The best order of 8 unequal ions in a linear harmonic trap

8 classical particles move on the x axis: 4 of kind A (charge q = 1, trap energy 0.5x² − 0.2x), 2 of kind B (charge q = 3, trap energy 1.5x²) and 2 of kind C (charge q = 4, trap energy 2x² + 0.4x). A pair at distance r adds qq′/r. Find the order in the ground state, and enclose its energy E₀.

Bounds, including the cost of other orders, are rounded outwards (lower ones down, upper ones up), and the closest rival's energy down and its slack up. Percentages come from the printed bounds.

In a fixed order each pair energy is convex in x′ − x, so it lies above its tangent at trial positions, a constant force qq′/r². The particles then decouple. With G the net force on one from the others and the linear term, minimizing kx²/2 − Gx, where k = q, gives E ≥ E_trial − Σ (kx − G)²/(2k) for that whole order. Take CCBBAAAA at −2.65, −1.15, 0.07, 1.16, 1.97, 2.54, 3.14, 3.86. For each later particle, a row gives the distance, the pair energy and the force on that particle.
C₁ | 1.5, 10.6667, 7.1111 | 2.72, 4.4118, 1.622 | 3.81, 3.1496, 0.8267 | 4.62, 0.8658, 0.1874 | 5.19, 0.7707, 0.1485 | 5.79, 0.6908, 0.1193 | 6.51, 0.6144, 0.0944
C₂ | 1.22, 9.8361, 8.0623 | 2.31, 5.1948, 2.2488 | 3.12, 1.2821, 0.4109 | 3.69, 1.084, 0.2938 | 4.29, 0.9324, 0.2173 | 5.01, 0.7984, 0.1594
B₃ | 1.09, 8.2569, 7.5751 | 1.9, 1.5789, 0.831 | 2.47, 1.2146, 0.4917 | 3.07, 0.9772, 0.3183 | 3.79, 0.7916, 0.2089
B₄ | 0.81, 3.7037, 4.5725 | 1.38, 2.1739, 1.5753 | 1.98, 1.5152, 0.7652 | 2.7, 1.1111, 0.4115
A₅ | 0.57, 1.7544, 3.0779 | 1.17, 0.8547, 0.7305 | 1.89, 0.5291, 0.2799
A₆ | 0.6, 1.6667, 2.7778 | 1.32, 0.7576, 0.5739
A₇ | 0.72, 1.3889, 1.929
particle | G | kx | slack
C₁ | −10.5094 | −10.6 | 0.00103
C₂ | −4.6814 | −4.6 | 0.000828
B₃ | 0.2593 | 0.21 | 0.000405
B₄ | 3.3261 | 3.48 | 0.00395
A₅ | 2.1135 | 1.97 | 0.0103
A₆ | 2.4355 | 2.54 | 0.00546
A₇ | 3.1994 | 3.14 | 0.00176
A₈ | 3.857 | 3.86 | 4.50×10⁻⁶
The rows' pair energies sum to 21.1698 + 19.1278 + 12.8192 + 8.5039 + 3.1382 + 2.4243 + 1.3889, and the trap adds 32.4396. The minimum for CCBBAAAA is therefore in [100.987, 101.012].

trial for CCBBAAAA | lower | upper | gap/E₀
equal spacing 0.9 from −2.05, matched to the equilibrium | 38 | 110 | 71%
equilibrium rounded to 0.1 | 98.7 | 101.2 | 2.5%
equilibrium rounded to 0.01 | 100.987 | 101.012 | 0.025%
equilibrium rounded to 0.001 | 101.01039 | 101.01056 | 0.00017%

The closest rival, BCCBAAAA, taken at −2.86, −1.45, −0.1, 1.12, 1.95, 2.51, 3.12, 3.84, has the unbalanced forces 0.016, −0.096, 0.11, 0.024, −0.167, 0.125, −0.02, 0.007, so it can't go below its energy less its slack, 101.256 − 0.025 = 101.231. Certifying all 420 orders at their equilibria, in interval arithmetic, took 0.8 s. The table has the lowest 14 and the highest two.
rank | order | spacings | E, at least
1 | CCBBAAAA | 1.49, 1.22, 1.09, 0.82, 0.56, 0.60, 0.72 | 101.01055
2 | BCCBAAAA | 1.41, 1.35, 1.22, 0.82, 0.57, 0.61, 0.72 | 101.255
3 | ACCBBAAA | 1.23, 1.42, 1.21, 1.11, 0.88, 0.63, 0.73 | 101.267
4 | CBCBAAAA | 1.36, 1.22, 1.21, 0.82, 0.57, 0.61, 0.72 | 101.276
5 | CCBABAAA | 1.49, 1.21, 0.78, 0.78, 0.86, 0.62, 0.73 | 101.345
6 | CCABBAAA | 1.48, 0.90, 0.77, 1.09, 0.87, 0.63, 0.73 | 101.536
7 | BCCABAAA | 1.41, 1.35, 0.90, 0.80, 0.87, 0.63, 0.73 | 101.540
8 | CBCABAAA | 1.36, 1.21, 0.89, 0.79, 0.87, 0.63, 0.73 | 101.566
9 | ACBCBAAA | 1.22, 1.29, 1.20, 1.24, 0.88, 0.63, 0.73 | 101.614
10 | CACBBAAA | 1.02, 0.93, 1.20, 1.11, 0.87, 0.63, 0.73 | 101.642
11 | BCBCAAAA | 1.40, 1.23, 1.20, 0.94, 0.58, 0.61, 0.72 | 101.685
12 | CBBCAAAA | 1.36, 1.10, 1.19, 0.94, 0.58, 0.61, 0.72 | 101.729
13 | ACCBABAA | 1.23, 1.41, 1.20, 0.80, 0.81, 0.95, 0.76 | 101.740
14 | ABCCBAAA | 1.10, 1.31, 1.33, 1.24, 0.88, 0.63, 0.74 | 101.742
419 | BBAAAACC | 1.23, 0.75, 0.47, 0.46, 0.46, 0.80, 1.43 | 108.95
420 | BAAAABCC | 0.86, 0.51, 0.48, 0.47, 0.71, 1.15, 1.45 | 109.32
The first equilibrium's energy is at most 101.01056. So 101.01055 ≤ E₀ ≤ 101.01056, and the ground state is CCBBAAAA. Any other order costs at least 0.24 more, about 0.24% of E₀.